A moment bootstrap for the spinless t–V model on the chain of edge-sharing hexagons at n = 1/2

Spinless fermions move on an infinite one-dimensional lattice with sites A, B, C and D in each cell. Each cell's bonds, with the far end's cell offset in brackets, are of two types:
  α (legs): A–B, C–D, B–A(1), D–C(1), with t = 1, V = 2
  β (rungs): A–C, with t = 0.5, V = 1
Coordination numbers are 3 for A and C, and 2 for B and D.

  H = Σ_bonds [−t T_ij + V q_i q_j],

with T_ij = c†_i c_j + h.c. and q_i = n_i − ½. There are n = 1/2 fermions per site, or 2 per cell, and e is the ground-state energy per site. Which families of operators raise the lower bound on e most?

Bounds on e are rounded outwards (lower ones down, upper ones up), and a tiny safety margin can shift even round values. Gaps and percentages come from the rounded bounds.

For any operators O_a, the matrix ⟨O_a† O_b⟩ is positive semidefinite. The expectation values (moments) of a ground state averaged over the symmetries of H, particle–hole included, obey this. So the least energy of all symmetric moments that do, and that have the given density, is a lower bound, which a sum of squares certifies. Sites are named by position, so B1 is site B of cell 1. The equations of motion
  [c(A1), H] = −[c(B0) + c(B1)] − 0.5 c(C1) + 2 [q(B0) + q(B1)] c(A1) + q(C1) c(A1),
  [c(B0), H] = −[c(A0) + c(A1)] + 2 [q(A0) + q(A1)] c(B0)
suggest which O to try.

Positive density matrices on single bonds, kept throughout, give e ≥ −1.6876. At that optimum the amplitudes g = ⟨c†_i c_j⟩ around site A have Σg² = 3 × 0.500² ≈ 0.750, above Pauli's limit ⟨n⟩(1 − ⟨n⟩) = 0.500 × 0.500 ≈ 0.250. Operators are taken from windows: those of radius 0 to 15, counted in bonds, around the sites A0 B0 A1 B1 A2 hold 5, 10, 16, 20, …, 64 and 68 sites. Taking as O every c_i and c†_i in the largest window gives −1.2189. With windows of radius 0, 1, 2, 3, 5, 8, 12 and 15 this bound is −1.3542, −1.2300, −1.2253, −1.2224, −1.2202, −1.2193, −1.2190 and −1.2189.

Upper bounds come from trial states. Uncorrelated sites, filled at random, have energy 0. A Hartree–Fock state (densities that differ by up to 0.61 on equivalent sites) gives e ≤ −0.8955. Matrix-product states of bond dimension 16 and 40 give e ≤ −0.9090 and −0.9098. A gap is the distance from a lower bound to −0.9098, relative to the energy 0.9098 gained over the uncorrelated sites.

Each round now tries every remaining family and keeps the best. One-site operators fill the window of radius 7, and the others that of radius 6, which has 37 bonds. Here a pair i, j is a bond; a triple i, j, k is any three connected sites; l is two bonds from i. Adjoints are included. The 6-site ρ is the density matrix of the sites A0 B0 C0 D0 A1 C1. A ground state also has ⟨[H, O]⟩ = 0, which is tried for number-conserving O of low degree whose equation needs no new moments. Trials above a size limit were skipped. Each entry is the rise of the rounded lower bound, in percent of the distance 0.3091 from −1.2189 to the upper bound, and 0 stands for anything under 0.05.
family | new moments at first | round 1 | round 2 | round 3 | round 4 | round 5
{n_i, c†_i c_j} | 176 | 79.7 | 3.2 | 0.7 | kept | kept
c_i c_j | 64 | 0 | 0 | 0 | 0 | 0
q_i c_j | 223 | 84.2 | kept | kept | kept | kept
q_i q_j | 64 | 0 | 0 | 0 | 0 | not tried
c†_i c_j c_k | 780 | 0 | not tried | not tried | not tried | not tried
c†_i c_l | 278 | 0 | 0 | 0 | 1.3 | kept
q_i c_l | 437 | 0 | 6.7 | kept | kept | kept
6-site ρ | 84 | 51.5 | 3.3 | 0 | 0.1 | 0.1
⟨[H, O]⟩ = 0 | 0 | no equations | 0 | 0 | 0.3 | 0.1
Once q_i c_j is in, the gain from q_i c_l grows from 0% to 6.7%. Once {n_i, c†_i c_j} is in, the gain from c†_i c_l grows from 0% to 1.3%. Most of what {n_i, c†_i c_j} offered in round 1 is also supplied by q_i c_j. Most of what 6-site ρ offered in round 1 is also supplied by q_i c_j.

In the ladder each row adds to those above it. The last columns are some uncertified means at one optimum. Sums and limits use their unrounded values.
added | moments | largest matrix | seconds for this solve alone | lower bound | gap | T_ij on α | q_i q_j on α | T_ij on β | q_i q_j on β | Σg² | Pauli's limit
bonds only | 4 | 2 | <0.1 | −1.6876 | 85% | 1.000 | −0.250 | 1.000 | −0.250 | 0.750 | 0.250
c_i | 53 | 68 | <0.1 | −1.2189 | 34% | 0.622 | −0.250 | 0.274 | −0.250 | 0.212 | 0.250
q_i c_j | 276 | 142 | 0.3 | −0.9586 | 5.4% | 0.567 | −0.173 | 0.152 | −0.108 | 0.167 | 0.250
q_i c_l | 968 | 258 | 3 | −0.9379 | 3.1% | 0.559 | −0.166 | 0.192 | −0.093 | 0.166 | 0.250
{n_i, c†_i c_j} | 1131 | 258 | 5 | −0.9358 | 2.9% | 0.560 | −0.164 | 0.200 | −0.091 | 0.167 | 0.250
c†_i c_l | 1499 | 258 | 9 | −0.9318 | 2.4% | 0.557 | −0.163 | 0.196 | −0.092 | 0.165 | 0.250
⟨[H, O]⟩ = 0 | 1499 | 258 | 9 | −0.9314 | 2.4% | 0.561 | −0.162 | 0.188 | −0.089 | 0.166 | 0.250

From the bound −0.9314 after round 5, leaving out c_i costs 0.0155; q_i c_l costs 0.0095; {n_i, c†_i c_j} costs 0.0064; q_i c_j costs 0.0064; c†_i c_l costs 0.0034; ⟨[H, O]⟩ = 0 costs 0.0004.

The gap 0.0216 of the best bound splits among the terms of H by the difference of their uncertified means:
term | coefficient per site | mean in the bound | in the best trial state | part of the gap
T_ij on α bonds | −1 | 0.5608 | 0.5590 | 0.002
q_i q_j on α bonds | 2 | −0.1624 | −0.1539 | 0.017
T_ij on β bonds | −0.125 | 0.1875 | 0.1941 | −0.001
q_i q_j on β bonds | 0.25 | −0.0894 | −0.0754 | 0.004

Result: −0.9314 ≤ e ≤ −0.9098, a gap of 2.4%. The best mean-field energy found, −0.8955, is too high by 0.0143 to 0.0359.